The one-dimensional soft-Coulomb model of H₄

Four electrons on a continuous line repel by w(r) = 1/√(r² + 0.25), in atomic units. Fixed nuclei of charges 1, 1, 1 and 1 at x = −3.75, −1.25, 1.25 and 3.75 attract each with v(x) = −1/√((x + 3.75)² + 0.25) − 1/√((x + 1.25)² + 0.25) − 1/√((x − 1.25)² + 0.25) − 1/√((x − 3.75)² + 0.25). E is the lowest singlet, and E′ the lowest triplet. Nuclear repulsion is not included.

Bounds, including those on v, orbital energies and Onsager's cost, are rounded outwards (lower ones down, upper ones up). Gaps come from the printed numbers.

Cutting the line at ±11 with Neumann conditions can only lower E, and v ≥ −0.390 outside. With one, two, three or four electrons out there, their repulsion dropped and the rest bounded as below, the energy is at least −5.564 − 0.390 = −5.954, −4.211 − 2 × 0.390 = −4.991, −2.352 − 3 × 0.390 = −3.522 or −4 × 0.390 = −1.560. So a lower bound for |x| < 11 holds on the whole line, up to −5.954.

At the nuclei, v(1.25) = −1/√25.25 − 1/√6.5 − 2 − 1/√6.5 = −2.983 and v(3.75) = −1/√56.5 − 1/√25.25 − 1/√6.5 − 2 = −2.724. Inside the cuts, orbitals 1 to 4 have energies of at least −2.352, −2.159, −1.912, −1.781. Dropping w gives E ≥ −2 × 2.352 − 2 × 2.159 = −9.022.

Onsager: w is positive definite, so the four electrons with countercharges 0.7, 0.8, 0.8 and 0.7 at −3.75, −1.25, 1.25 and 3.75 have energy ≥ 0, self-terms included. In place of their repulsion, v becomes −0.3/√((x + 3.75)² + 0.25) − 0.2/√((x + 1.25)² + 0.25) − 0.2/√((x − 1.25)² + 0.25) − 0.3/√((x − 3.75)² + 0.25), at a cost of ½(4 + 0.7² + 0.8² + 0.8² + 0.7²)w(0) + 1.76w(2.5) + 1.12w(5) + 0.49w(7.5) ≤ 7.239. The new levels inside the cuts give E ≥ −2 × 0.523 − 2 × 0.449 − 7.239 = −9.183, worse than dropping w.

A preliminary trial state gives E ≤ −6.45. Bazley's inequality w ≥ P[P(w + c)⁻¹P]⁻¹P − c holds for any projection P and shift c > 0. If P keeps the orbital products with energy under the cutoff −6.45 + 6c, all others stay at or above −6.45, and a finite matrix gives the bound. Projected singly, the pairs in the orbitals (1,1,2,2), even or odd under exchange, would trade means for harmonic means:
pair | number | ⟨w⟩ | 1/⟨1/(w + 0.1)⟩ − 0.1
(1,1) even | 1 | 0.820 | 0.566
(1,2) odd | 3 | 0.655 − 0.296 ≈ 0.359 | 0.308
(1,2) even | 1 | 0.655 + 0.296 ≈ 0.951 | 0.667
(2,2) even | 1 | 0.639 | 0.383
First order is about −9.022 + 0.820 + 3 × 0.359 + 0.951 + 0.639 ≈ −5.535. The cutoff −5.85 keeps 252 singlets and gives −6.495. The best trial state's main configurations in the first eight orbitals have these uncertified weights.
orbitals | energy | in that matrix's lowest state | in the best trial state
(1,1,2,2) | −2 × 2.352 − 2 × 2.159 = −9.022 | 0.2783 | 0.2630
(1,2,2,3) | −2.352 − 2 × 2.159 − 1.912 = −8.582 | 0.1977 | 0.1944
(1,1,2,4) | −2 × 2.352 − 2.159 − 1.781 = −8.644 | 0.1853 | 0.1793
(1,1,3,3) | −2 × 2.352 − 2 × 1.912 = −8.528 | 0.1166 | 0.1189
(1,2,3,4) | −2.352 − 2.159 − 1.912 − 1.781 = −8.204 | 0.0642 | 0.0661
(2,2,4,4) | −2 × 2.159 − 2 × 1.781 = −7.880 | 0.0325 | 0.0365
(1,3,4,4) | −2.352 − 1.912 − 2 × 1.781 = −7.826 | 0.0255 | 0.0294
all others | – | 0.0999 | 0.1124

Rayleigh–Ritz with walls at ±11 gives upper bounds, and gaps are relative to w's effect, 2.54.
c | cutoff | Neumann states | lower | upper | gap | time
0.1 | −5.85 | 252 | −6.495 | −6.472 | 0.91% | 90 ms
0.3 | −4.65 | 785 | −6.4862 | −6.4777 | 0.33% | 0.30 s
With fewer states, Neumann cuts at ±5 give −6.698 inside but only −6.991 outside, and walls there give −6.220. Neumann cuts at ±7 give −6.492 inside and −6.256 outside, and walls there give −6.473. Altogether −6.4862 ≤ E ≤ −6.4777.

The same method encloses the other state.
state | bound without w (inside the cuts) | main orbitals and weight | lower | upper | minus E
lowest triplet | −8.775 | (1,1,2,3), 42% | −6.4409 | −6.4322 | [0.0368, 0.0540]

Moving the four nuclei gives:
spacings | nuclear repulsion | that plus E | E′ − E
1.5, 1.5, 1.5 | 3w(1.5) + 2w(3) + w(4.5) = 2.7758 | [−5.097, −5.064] | [0.193, 0.269]
2, 2, 2 | 3w(2) + 2w(4) + w(6) = 2.1174 | [−4.910, −4.890] | [0.086, 0.132]
2.5, 2.5, 2.5 | 3w(2.5) + 2w(5) + w(7.5) = 1.70775 | [−4.7785, −4.7699] | [0.0368, 0.0540]
3, 3, 3 | 3w(3) + 2w(6) + w(9) = 1.4295 | [−4.7230, −4.7179] | [0.0110, 0.0216]
4, 4, 4 | 3w(4) + 2w(8) + w(12) = 1.0770 | [−4.70176, −4.70094] | [0.00022, 0.00284]
The total rises at each step outwards.